Moment hierarchy for a compass–Γ-type model on the hyperkagome lattice, K = (−1, −1, −1), Γ = −0.3

Spins 1/2 with Pauli matrices σ = (X, Y, Z) sit on the infinite hyperkagome lattice (corner-sharing triangles in three dimensions). Its 3D cell has six sites (A1 to A3, B1 to B3), and B1(0,0,1) is B1 shifted by (0,0,1) cells. Each cell's twelve bonds form three symmetry classes:
class 1, K₁ = −1: x-bonds A1–B2, A2–B1(0,0,1), A3–B3; z-bonds A1–B1, A2–B3(−1,0,0), A3–B2(0,−1,0) (making chains)
class 2, K₂ = −1: y-bonds A1–A2, A1–A3, A2–A3 (making triangles)
class 3, K₃ = −1: y-bonds B1–B2, B1–B3(−1,0,−1), B2–B3(0,1,0) (making chains)
H = Σ K σᵞᵢσᵞⱼ + Γ Σ (σᵅᵢσᵝⱼ + σᵝᵢσᵅⱼ) counts each bond once, with Γ = −0.3. Here γ is the bond's own axis, and α and β are the other two. Bound the ground-state energy per site, e.

Bounds and proved ranges are rounded outwards (lower ends down, upper ends up). Gaps and percentages come from the printed numbers.

Let k₁, k₂, k₃ be the means of ⟨σᵞσᵞ⟩ over each class and g₁, g₂, g₃ those of ⟨σᵅσᵝ + σᵝσᵅ⟩ over each class. Then e = −k₁ − 0.5 k₂ − 0.5 k₃ − 0.3 g₁ − 0.15 g₂ − 0.15 g₃. A symmetry that permutes the bonds' axes permutes X, Y and Z with them, by a rotation that includes time reversal if the permutation is odd. One bond is diagonal in Bell states, with levels 1, 1, −0.4, −1.6. Term by term, e ≥ −2 × 1.6 = −3.2000.

Any state bounds e from above. These repeat a unit along the given cell vectors, perhaps with commuting or disjoint gates on top, so that interval arithmetic can evaluate them on the infinite lattice.
optimized unit | repeated by | e ≤
six unentangled spins | (1,0,0) (0,1,0) (0,0,1) | −1.1345
six spins with 12 commuting gates exp(−iθSᶻSᶻ), one a bond, in local axes | (1,0,0) (0,1,0) (0,0,1) | −1.3706
one 13-site and one 11-site cluster | (1,2,1) (1,0,1) (1,0,−1) | −1.3364
one 13-site and one 11-site cluster joined by five 4-site gates | (1,2,2) (1,2,0) (1,0,0) | −1.4161

The matrix ⟨P†Q⟩ over any list of operators is positive semidefinite in every state. A ground state averaged over symmetries keeps its energy, so entries can be equated under translations and 6 point operations, and many vanish or coincide by spin symmetries and time reversal. Optimizing over the remaining entries, or moments, is a semidefinite program, whose dual certificate is verified in interval arithmetic. Lists are centred on A1 and B1, with 1 included, and reach is the sum of an operator's sites' distances from the centre, in bonds. For example, with A1, B2, B1, A2 as sites 0 to 3, the matrix's real part includes
P \ Q | X₀ | X₁ | Y₂ | iZ₀Y₃ | iZ₀Z₁
X₀ | 1 | k₁ | ⟨X₀Y₂⟩ | k₂ | ⟨Y₀Z₁⟩
X₁ | k₁ | 1 | ⟨X₁Y₂⟩ | 0 | ⟨X₀Y₂⟩
Y₂ | ⟨X₀Y₂⟩ | ⟨X₁Y₂⟩ | 1 | 0 | 0
iZ₀Y₃ | k₂ | 0 | 0 | 1 | ⟨Z₁Y₃⟩
iZ₀Z₁ | ⟨Y₀Z₁⟩ | ⟨X₀Y₂⟩ | 0 | ⟨Z₁Y₃⟩ | 1

rung | operators added (how many at each centre) | moments | e ≥ | relative gap to −1.4161 | seconds
1 | X, Y, Z to reach 1 (15+15); H's own bond strings to reach 1 (12+12) | 60 | −1.6322 | 15% | <0.1
2 | X, Y, Z to reach 3 (87+87); H's own bond strings to reach 2 (18+18) | 926 | −1.6244 | 15% | 0.7
3 | other Pauli strings on bonds to reach 2 (36+36) | 1289 | −1.5217 | 7.5% | 1
4 | X, Y, Z to reach 5 (345+345); other Pauli strings on bonds to reach 4 (108+108) | 6700 | −1.4987 | 5.8% | 97

Starting from rung 3's −1.5217, each group of operators is either dropped or extended by one shell, and the extensions' gains were used to choose rung 4:
operators | e ≥ if dropped | next reach (how many) | moments | e ≥ if extended
X, Y, Z | −1.6140 | 4 (183+183) | 2365 | −1.5085
H's own bond strings | −1.5246 | 3 (42+42) | 2021 | −1.5213
other Pauli strings on bonds | −1.6244 | 3 (84+84) | 2897 | −1.5112
Dropping other Pauli strings on bonds costs most, 0.1027 or 97% of that rung's gap. Of the extensions that were run, that of X, Y, Z gains most, 0.0132 or 13% of that rung's gap.

Rung 4 raises the −3.2000 found by hand to −1.4987, with a separate certificate that isn't printed. So −1.4987 ≤ e ≤ −1.4161, which is 0.2816 to 0.3642 below the unentangled state's −1.1345. Diagonalizing 12 sites with periods (1,1,2) (1,0,0) (0,1,0) gives an uncertified −1.4123, which the upper bound rules out for the infinite lattice. Minimizing and maximizing a mean under rung 3 and e ≤ −1.4161 bounds it too.
symmetry-averaged mean | rung 4, uncertified | best trial state | proved range
k₁ | 0.426 | 0.366 | 0.197 to 0.595
k₂ | 0.613 | 0.598 | 0.255 to 0.891
k₃ | 0.541 | 0.564 | not run
g₁ | 0.839 | 0.825 | not run
g₂ | 0.786 | 0.770 | not run
g₃ | 0.840 | 0.708 | −0.019 to 1.283

At other values of Γ, rung 3 and a state with commuting gates, its repeating unit and angles chosen afresh for each row, give these bounds, beside some of the rung's uncertified means:
Γ | e ≥ | e ≤ | relative gap | g₁ | g₂ | g₃
−0.9 | −2.5986 | −2.3423 | 11% | 0.94 | 0.87 | 0.97
−0.7 | −2.2307 | −2.0107 | 11% | 0.92 | 0.85 | 0.95
−0.5 | −1.8698 | −1.6836 | 11% | 0.90 | 0.83 | 0.93
−0.1 | −1.2256 | −1.1466 | 6.9% | 0.51 | 0.58 | 0.47
0.1 | −1.2180 | −1.1387 | 7.0% | −0.38 | −0.53 | −0.35
0.5 | −1.7444 | −1.4535 | 20% | −0.70 | −0.84 | −0.78